CO¹³⁺ at a bond length of 0.5 in a magnetic field of 400: a lower bound from the local energy, built term by term

An electron moves around two fixed nuclei on the z axis: A, of charge 8, at z = −0.25, and B, of charge 6, at z = 0.25. Its distances are a from A, b from B and ρ from the axis. A magnetic field of strength 400 is parallel to z. In the symmetric gauge, and with spin left out, it adds 400²/8 times the squared distance from the axis. E is the lowest level with angular momentum 0 about the z axis. In atomic units, without the constant Coulomb energy between A and B,
  H = −∇²/2 + V, with V = −8/a − 6/b + 20000ρ².
A large variational calculation gives E ≈ 92.432 (computed), and the continuum starts at 200. The task is to prove a lower bound without a basis set.

Use the prolate spheroidal coordinates λ = 2(a + b) and μ = 2(a − b), and let p = λ² − μ², so that λ ≥ 1, −1 ≤ μ ≤ 1 and V = 1250(1 − μ²)(λ² − 1) − 56λ/p + 8μ/p. The lowest state is unique and has no nodes, so it is a function of λ and μ. With Δ = ∇²,
  |∇λ|² = 16(λ² − 1)/p, |∇μ|² = 16(1 − μ²)/p, ∇λ·∇μ = 0, Δλ = 32λ/p, Δμ = −32μ/p.

The local energy of φ = exp(−S) is
  W = Hφ/φ = V + ΔS/2 − |∇S|²/2.
For any state ψ of this form, integration by parts gives ⟨ψ|H − W|ψ⟩ = ∫|∇ψ − ψ∇φ/φ|²/2 ≥ 0, so E ≥ inf W (Barta's inequality). Here S must be finite inside the region. It may have cusps, but no kink across a surface, which would add a delta function to W. W is concave in the coefficients of S, so optimizing them is a convex problem with one constraint for each configuration, and only a few constraints are active. Adding a multiple of f to S changes W at the rate Δf/2 − ∇S·∇f. It can raise the best bound by at most its coefficient times the sum of these rates, weighted by the active constraints' Lagrange multipliers. Limits are for ε → 0⁺. Where W diverges, the constraint is that its leading coefficient is not negative, and the rates are those of that coefficient. The rates use the printed coefficients. Multipliers and optimized values are only computed. The multipliers add up to 1, apart from those where W diverges, and negligible ones are left out. “Proved” means that W ≥ the bound, with its denominators cleared, was verified rigorously for all configurations by Bernstein subdivision. Proved bounds are rounded down, and the gaps and their percentages come from the bounds and E as printed.

Start with S = αλ + βμ, for which
  W = −8α²(λ² − 1)/p − 8β²(1 − μ²)/p + 1250(1 − μ²)(λ² − 1) + 8(2α − 7)λ/p + 8(1 − 2β)μ/p.
With β = 0.5 and α = 3.5, E ≥ −98 is proved, which leaves a gap of 190 to the computed E.
At the optimum, the active constraints are:
  (1) λ = 1.5, μ = 1 (on the axis, 0.13 from B): W = −8α² + 19.2α − 12.8β − 60.8, multiplier 1
  (2) λ = 1, μ = ε − 1 (at A): εW → 8α + 8β − 32, multiplier 3.1
  (3) λ = 1 + ε, μ = 1 (at B): εW → 8α − 8β − 24, multiplier 1.5
Constraint (1) lies on μ = 1, where
  W = −8α² + 8(1 − 2β)/(λ² − 1) + 8(2α − 7)λ/(λ² − 1).

Each new term comes from a scan of simple ones, with constants sized from the variational wave function. Every candidate in turn is added, with all the coefficients roughly optimized, and one is picked by how much of the gap it closes, with a penalty for a long Δf. The other candidates shown are sampled afterwards, favouring those that gain, but leaving out any that beat it or nearly tie. Pairs of the candidates shown are tried too, though some may be skipped. A pair is kept only if it looks clearly better than those tried that include the term picked and have no tiny coefficient. The search also tries dropping a term that it added earlier, or changing any constant in it. These tries are reported only when they are adopted.

Round 1. About 70 candidates are tried for a term γf, including these:
  f = ln(1 + λ + μ), Δf = (32(λ − μ)/(1 + λ + μ) + 16(μ² − λ²)/(1 + λ + μ)²)/p.
  f = ln(λ), Δf = 16(1/λ² + 1)/p.
  f = (1 − μ²)(λ² − 1), Δf = 64.
  f = 1/(1.5 + μ), Δf = (32μ/(1.5 + μ)² + 32(1 − μ²)/(1.5 + μ)³)/p.
With all the coefficients optimized again:
  f | rates at (1), (2), (3) | weighted sum | best γ | bound
  ln(1 + λ + μ) | −15, 16, 0 | 35 | no gain (meaning under about 1% of what is left to gain)
  ln(λ) | −28, 8, 8 | 8.8 | no gain
  (1 − μ²)(λ² − 1) | 32, 0, 0 | 32 | 4.4 | 34
  1/(1.5 + μ) | 2.0, −32, 1.3 | −95 | −0.81 | −63
Keep (1 − μ²)(λ² − 1), so that S = αλ + βμ + γ(1 − μ²)(λ² − 1).
With γ = 4.4, β = 0.5 and α = 3.5, E ≥ 34 is proved, which leaves a gap of 58.
At the optimum, the active constraints are:
  (1) λ = 1.225, μ = −0.94 (0.071 from A): multiplier 1
  (2) λ = 1 + ε, μ = 1 (at B): εW → 8α − 8β − 24, multiplier 2.5
  (3) λ = 1, μ = ε − 1 (at A): εW → 8α + 8β − 32, multiplier 1.3

Round 2. About 70 candidates are tried for a term δf, including these:
  f = ln(1.5 + μ), Δf = (16(μ² − 1)/(1.5 + μ)² − 32μ/(1.5 + μ))/p.
  f = 1/(3 − μ), Δf = (32(1 − μ²)/(3 − μ)³ − 32μ/(3 − μ)²)/p.
  f = ln(1.5 − μ), Δf = (32μ/(1.5 − μ) − 16(1 − μ²)/(1.5 − μ)²)/p.
  f = μ²/(1 + μ²), Δf = (32(1 − 3μ²)/(1 + μ²) + 32(7μ⁴ − 5μ²)/(1 + μ²)² + 128(μ⁴ − μ⁶)/(1 + μ²)³)/p.
  f = ln(λ² + μ²), Δf = 32(2 + λ² + μ²)/(λ² + μ²)².
  f = 1/(5 + λ − μ), Δf = −160/((5 + λ − μ)³(λ − μ)).
  f = ln(5 + λ²), Δf = (32(3λ² − 1)/(5 + λ²) + 64(λ² − λ⁴)/(5 + λ²)²)/p.
With all the coefficients optimized again:
  f | rates at (1), (2), (3) | weighted sum | best δ | bound
  ln(1.5 + μ) | 14, −3.2, 16 | 27 | 1.2 | 49
  1/(3 − μ) | 0.72, −2, 0.5 | −3.6 | −15 | 64
  ln(1.5 − μ) | −4.5, 16, −3.2 | 31 | 2.1 | 64
  μ²/(1 + μ²) | −6.2, −4, −4 | −21 | −2.8 | 70
  ln(λ² + μ²) | −40, 0, 0 | −40 | −1.6 | 65
  1/(5 + λ − μ) | 0.83, −0.64, 0 | −0.77 | −39 | 47
  ln(5 + λ²) | −10.2, 2.67, 2.67 | −0.054 | no gain
Keep μ²/(1 + μ²), so that S = αλ + βμ + γ(1 − μ²)(λ² − 1) + δμ²/(1 + μ²).
With δ = −3, γ = 4.5, β = 0.4 and α = 2.2, E ≥ 68 is proved, which leaves a gap of 24.
At the optimum, the active constraints are:
  (1) λ = 1.149, μ = −0.89 (0.065 from A): multiplier 0.88
  (2) λ = 1, μ = −0.2 (between A and B, 0.20 from A): multiplier 0.12
  (3) λ = 1, μ = ε − 1 (at A): εW → 8α + 8β − 4δ − 32, multiplier 0.51
Constraint (2) lies on λ = 1, where
  W = 32γ + 16δ/(1 + μ²) − 32δμ²/((1 + μ²)(1 − μ²)) − 80δμ²/(1 + μ²)² + 32δμ⁴/((1 + μ²)²(1 − μ²)) + 64δμ⁴/(1 + μ²)³ + 8(2α − 7)/(1 − μ²) + 8(1 − 2β)μ/(1 − μ²) − 8(β + 2δμ/(1 + μ²) − 2δμ³/(1 + μ²)²)².

Round 3. About 70 candidates are tried for a term ηf, including these:
  f = ln(0.5 + λ²), Δf = (32(3λ² − 1)/(0.5 + λ²) + 64(λ² − λ⁴)/(0.5 + λ²)²)/p.
  f = (1 − μ²)(λ² − 1)/(2 + λ²), Δf = (64(λ² − μ²)/(2 + λ²) − 32(1 − 8λ² − μ² + 7λ⁴ + 8λ²μ² − 7λ⁴μ²)/(2 + λ²)² + 128(λ² − 2λ⁴ − λ²μ² + λ⁶ + 2λ⁴μ² − λ⁶μ²)/(2 + λ²)³)/p.
  f = μ²/(0.5 + λ), Δf = (32(1 − 3μ²)/(0.5 + λ) − 32λμ²/(0.5 + λ)² + 32μ²(λ² − 1)/(0.5 + λ)³)/p.
  f = μ²(1 − μ²)(λ² − 1)/λ, Δf = −32(1/λ − μ²/λ³ − λ − 9μ²/λ + μ⁴/λ³ + 8λμ² + 10μ⁴/λ − 9λμ⁴)/p.
  f = ln(5 + λ²).
With all the coefficients optimized again:
  f | rates at (1), (2), (3) | weighted sum | best η | bound
  ln(0.5 + λ²) | −12, 22, 11 | −2.3 | −0.63 | 70.9
  (1 − μ²)(λ² − 1)/(2 + λ²) | −2.3, 11, 0 | −0.70 | −5.3 | 72.6
  μ²/(0.5 + λ) | 10, 16, −14 | 3.6 | 0.21 | 70.2
  μ²(1 − μ²)(λ² − 1)/λ | −10, 1.3, 0 | −8.6 | −1.5 | 81.4
  ln(5 + λ²) | −1.8, 5.6, 2.7 | 0.47 | 5.9 | 72.7
Keep μ²(1 − μ²)(λ² − 1)/λ, so that S = αλ + βμ + γ(1 − μ²)(λ² − 1) + δμ²/(1 + μ²) + ημ²(1 − μ²)(λ² − 1)/λ.
With η = −1.5, δ = −3, γ = 5.1, β = 0.5 and α = 2.15, E ≥ 81.1 is proved, which leaves a gap of 11.
At the optimum, the active constraints are:
  (1) λ = 1.135, μ = −0.93 (0.051 from A): multiplier 0.66
  (2) λ = 1.101, μ = −0.56 (0.14 from A): multiplier 0.26
  (3) λ = 1.23, μ = −1 (on the axis, 0.058 from A): multiplier 0.05
  (4) λ = 1.23, μ = 1 (on the axis, 0.058 from B): multiplier 0.02
  (5) λ = 1, μ = −0.3 (between A and B, 0.18 from A): multiplier 0.01
Constraint (3) lies on μ = −1, where
  W = 32η/λ + 32γ − 8α² + 8(2β − δ − 1)/(λ² − 1) + 8(2α − 7)λ/(λ² − 1).

Round 4. About 70 candidates are tried for a term ζf, including these:
  f = ln(λ).
  f = (1 − μ²)(λ² − 1)/(2 + λ²).
  f = μ²/λ, Δf = 32(1/λ − μ²/λ³ − 3μ²/λ)/p.
  f = ln(0.3 + λ + μ), Δf = (32(λ − μ)/(0.3 + λ + μ) + 16(μ² − λ²)/(0.3 + λ + μ)²)/p.
  f = 1/λ, Δf = −32/(λ³p).
  f = μ², Δf = 32(1 − 3μ²)/p.
With all the coefficients optimized again:
  f | rates at (1), (2), (3), (4), (5) | weighted sum | best ζ | bound
  ln(λ) | 0.91, −16, −2.1, −2.1, 18 | −3.5 | −1.0 | 84.9
  (1 − μ²)(λ² − 1)/(2 + λ²) | 2.0, −11, 9.1, 9.1, 11 | −0.79 | −2.5 | 82.4
  μ²/λ | −14.4, 52.8, −44.7, −44.7, 30.6 | 1.4 | no gain
  ln(0.3 + λ + μ) | 6.1, −73, 38, −12, −17 | −13 | −0.076 | 82.2
  1/λ | 2.9, 16, 6.0, 6.0, −18 | 6.3 | 0.65 | 85.1
  μ² | −19, 53, −62, −62, 32 | −2.8 | −0.084 | 81.5
Keep 1/λ, so that S = αλ + βμ + γ(1 − μ²)(λ² − 1) + δμ²/(1 + μ²) + ημ²(1 − μ²)(λ² − 1)/λ + ζ/λ.
With ζ = 0.65, η = −1.47, δ = −2.86, γ = 5.09, β = 0.5 and α = 2.72, E ≥ 84.9 is proved, which leaves a gap of 7.5.
At the optimum, the active constraints are:
  (1) λ = 1.126, μ = −0.92 (0.052 from A): multiplier 0.37
  (2) λ = 1.151, μ = −0.65 (0.13 from A): multiplier 0.27
  (3) λ = 1.6, μ = 1 (on the axis, 0.15 from B): multiplier 0.14
  (4) λ = 1, μ = −0.27 (between A and B, 0.18 from A): multiplier 0.11
  (5) λ = 1.6, μ = −1 (on the axis, 0.15 from A): multiplier 0.11
  (6) λ = 1, μ = ε − 1 (at A): εW → 8α + 8β − 4δ − 8ζ − 32, multiplier 1.1

Round 5. About 55 candidates are tried for a term κf, including these:
  f = ln(2 + μ²), Δf = (32(1 − 3μ²)/(2 + μ²) + 64(μ⁴ − μ²)/(2 + μ²)²)/p.
  f = ln(1.5 − μ).
  f = μ²(1 − μ²)(λ² − 1), Δf = −32(1 − λ² − 8μ² + 6λ²μ² + 9μ⁴ − 7λ²μ⁴)/p.
  f = μ/(1 + λ), Δf = (−32μ/(1 + λ) − 32λμ/(1 + λ)² + 32μ(λ² − 1)/(1 + λ)³)/p.
  f = μ²/(0.5 + λ).
  f = μ²/(2 + μ²), Δf = 64(2 − 9μ² + μ⁴)/((2 + μ²)³(λ² − μ²)).
With all the coefficients optimized again:
  f | rates at (1), (2), (3), (4), (5), (6) | weighted sum | best κ | bound
  ln(2 + μ²) | −6.3, 22, −6.8, 14, −6.8, −5.3 | −2.4 | −0.40 | 85.7
  ln(1.5 − μ) | −5.0, 15, 21, 11, −4.1, −3.2 | 2.4 | 0.40 | 85.7
  μ²(1 − μ²)(λ² − 1) | 0.42, −17, 32, 2.3, 32, 0 | 3.8 | 1.1 | 87.0
  μ/(1 + λ) | 5.4, −21, 0.37, −11, −0.37, 6 | 1.7 | no gain
  μ²/(0.5 + λ) | −8.7, 39, −2.8, 19, −2.8, −14 | −6.7 | −0.33 | 85.9
  μ²/(2 + μ²) | −5.3, 17, −4.6, 13, −4.6, −3.6 | −1.1 | −0.97 | 85.6
Keep μ²(1 − μ²)(λ² − 1), so that S = αλ + βμ + γ(1 − μ²)(λ² − 1) + δμ²/(1 + μ²) + ημ²(1 − μ²)(λ² − 1)/λ + ζ/λ + κμ²(1 − μ²)(λ² − 1).
With κ = 1, ζ = 0.83, η = −2.54, δ = −2.7, γ = 5.01, β = 0.5 and α = 2.98, E ≥ 86.9 is proved, which leaves a gap of 5.5.
At the optimum, the active constraints are:
  (1) λ = 1.239, μ = −0.77 (0.12 from A): multiplier 0.28
  (2) λ = 1, μ = −0.26 (between A and B, 0.19 from A): multiplier 0.27
  (3) λ = 1.28, μ = −1 (on the axis, 0.070 from A): multiplier 0.25
  (4) λ = 1.16, μ = −0.967 (0.048 from A): multiplier 0.2
  (5) λ = 1, μ = ε − 1 (at A): εW → 8α + 8β − 4δ − 8ζ − 32, multiplier 0.78
  (6) λ = 1 + ε, μ = 1 (at B): εW → 8α − 8β − 4δ − 8ζ − 24, multiplier 0.36

Round 6. About 45 candidates are tried for a term νf, including these:
  f = 1/(6 − μ), Δf = (32(1 − μ²)/(6 − μ)³ − 32μ/(6 − μ)²)/p.
  f = λμ⁴, Δf = 96λ(2μ² − 3μ⁴)/p.
  f = ln(2 + λ² − μ²), Δf = (64(λ² − μ² − λ⁴ + μ⁴)/(2 + λ² − μ²)² − 32(2 − 3λ² − 3μ²)/(2 + λ² − μ²))/p.
  f = 1/(2 + λ − μ), Δf = −64/((2 + λ − μ)³(λ − μ)).
  f = 1/(1.5 − μ), Δf = (32(1 − μ²)/(1.5 − μ)³ − 32μ/(1.5 − μ)²)/p.
With all the coefficients optimized again:
  f | rates at (1), (2), (3), (4), (5), (6) | weighted sum | best ν | bound
  1/(6 − μ) | −0.61, −0.53, 0.51, 0.55, 0.16, −0.32 | −0.067 | −38 | 88.9
  λμ⁴ | 81, 8.2, −140, −89, −24, −24 | −55 | −0.051 | 88.6
  ln(2 + λ² − μ²) | −55, 1.9, 10, 23, 16, 16 | 10 | 0.26 | 88.5
  1/(2 + λ − μ) | 1.1, −3.3, 2.0, 1.5, 0, −4 | −1.2 | no gain
  1/(1.5 − μ) | −5.1, −4.6, 4.0, 4.5, 1.3, −32 | −11 | −0.43 | 89.0
Keep 1/(1.5 − μ), so that S = αλ + βμ + γ(1 − μ²)(λ² − 1) + δμ²/(1 + μ²) + ημ²(1 − μ²)(λ² − 1)/λ + ζ/λ + κμ²(1 − μ²)(λ² − 1) + ν/(1.5 − μ).
With ν = −0.4, κ = 1.2, ζ = 0.94, η = −2.9, δ = −2, γ = 5.02, β = 1.046 and α = 3.017, E ≥ 88.9 is proved, which leaves a gap of 3.5.

In all, S = 3.017λ + 1.046μ + 5.02(1 − μ²)(λ² − 1) − 2μ²/(1 + μ²) − 2.9μ²(1 − μ²)(λ² − 1)/λ + 0.94/λ + 1.2μ²(1 − μ²)(λ² − 1) − 0.4/(1.5 − μ)
gives E ≥ 88.9. The gap is 1.9% of the first one, and 3.3% of the binding energy. Optimized, all the terms give 89.0, and leaving out one that was added earlier would give:
  without (1 − μ²)(λ² − 1): 4
  without μ²/(1 + μ²): 74.9
  without μ²(1 − μ²)(λ² − 1)/λ: 79.6
  without 1/λ: 84.4
  without μ²(1 − μ²)(λ² − 1): 85.7